Sums of squares for a spin-½ chain with XXZ and YY terms

Each site n ∈ ℤ has a spin ½, with Pauli matrices Xₙ, Yₙ, Zₙ, and

H = Σₙ [XₙXₙ₊₁Zₙ₊₂ + YₙYₙ₊₁].

Bound the ground-state energy per site, e, by writing H as a constant plus squares.

Bounds are rounded outwards (lower ones down, upper ones up). Gaps come from the printed numbers.

Term by term, e ≥ −2. Anticommuting terms do better: (X₁X₂Z₃ + Y₃Y₄)² = 2, so e ≥ −√2 ≥ −1.415.

A square A†A has a nonnegative mean, and a Pauli string's lies in [−1, 1]. Write ≃ for equality once summed over translates.
A = 10 + 6Y₁Y₂ + 2X₁X₂Z₃ + 5X₂X₃Z₄ + 2X₃X₄Z₅ has A†A = 169 + 120Y₁Y₂ + 40X₁X₂Z₃ − 24Z₁Z₂Z₃ + 100X₂X₃Z₄ + 40X₃X₄Z₅ + 24Y₁Y₂X₃X₄Z₅ ≃ 169 + 120Y₁Y₂ + 180X₁X₂Z₃ − 24Z₁Z₂Z₃ + 24Y₁Y₂X₃X₄Z₅.
B = 3 − 6Y₁Y₂ − 6Y₂Y₃ − 12Y₁Y₃ + 5X₂X₃Z₄ + 5X₃X₄Z₅ has B†B = 275 + 108Y₁Y₂ + 108Y₂Y₃ + 30X₂X₃Z₄ + 60Z₂Z₃Z₄ + 30X₃X₄Z₅ − 60Y₁Y₂X₃X₄Z₅ ≃ 275 + 216Y₁Y₂ + 60X₁X₂Z₃ + 60Z₁Z₂Z₃ − 60Y₁Y₂X₃X₄Z₅.
The summand of H is then ≃ 0.00492 A†A + 0.00189 B†B − 1.35123 + 0.00136 Y₁Y₂ + 0.001 X₁X₂Z₃ + 0.00468 Z₁Z₂Z₃ − 0.00468 Y₁Y₂X₃X₄Z₅, so e ≥ −1.35123 − 0.00136 − 0.001 − 0.00468 − 0.00468 = −1.36295.

Matrix-product states of bond dimension χ give e ≤ −1.100 (χ = 2), −1.163 (χ = 4), −1.211 (χ = 8) and −1.213 (χ = 16 to 32). From its unrounded means, the best has ⟨A†A⟩ = 18 and ⟨B†B⟩ = 28. With their weights these contribute 0.089 + 0.053 = 0.142 to its excess of about 0.150 over −1.36295, and the leftover strings the rest. The best product state found has −1.000, which puts the correlation energy at about 0.213. Gaps to −1.213 below are fractions of that.

A semidefinite program finds the best squares built from all strings, of limited length, in a window of sites, with leftover terms of H bounded by their size:

most factors | most sites spanned | window | strings | e ≥ | gap | time
1 | 1 | 4 | 13 | −2 | 369% | 0.02 s
1 | 1 | 12 | 37 | −2 | 369% | 0.02 s
2 | 2 | 4 | 40 | −1.415 | 95% | 0.03 s
2 | 2 | 10 | 112 | −1.354 | 66% | 0.05 s
2 | 3 | 6 | 100 | −1.343 | 61% | 0.05 s
3 | 3 | 4 | 112 | −1.347 | 63% | 0.04 s
3 | 3 | 6 | 208 | −1.334 | 57% | 0.1 s
2 | 3 | 10 | 184 | −1.319 | 50% | 0.09 s
3 | 3 | 8 | 304 | −1.267 | 25% | 0.3 s
3 | 3 | 12 | 496 | −1.252 | 18% | 1 s
3 | 4 | 6 | 397 | −1.334 | 57% | 0.3 s
4 | 4 | 6 | 640 | −1.334 | 57% | 1 s
4 | 4 | 8 | 1024 | −1.256 | 20% | 15 s

So −1.252 ≤ e ≤ −1.213. The lower bound comes from the row (3, 3, 12), by a separate certificate that is not printed. The row (3, 3, 8) falls from −1.267 to −1.273 when the squares may not use XₙZₙ₊₁ anywhere, −1.272 without Xₙ, −1.271 without Zₙ, −1.270 without ZₙYₙ₊₁, −1.270 without XₙXₙ₊₁, −1.270 without YₙZₙ₊₁, −1.270 without YₙXₙ₊₁ and −1.269 without XₙYₙ₊₁. Other strings, which it uses no more than these, were not tested.

uncertified mean | best row's optimum | trial state
XₙXₙ₊₁Zₙ₊₂ | −0.411 | −0.371
YₙYₙ₊₁ | −0.841 | −0.843
ZₙZₙ₊₁Zₙ₊₂ | −0.403 | −0.370
YₙYₙ₊₁Xₙ₊₂Xₙ₊₃Zₙ₊₄ | 0.395 | 0.339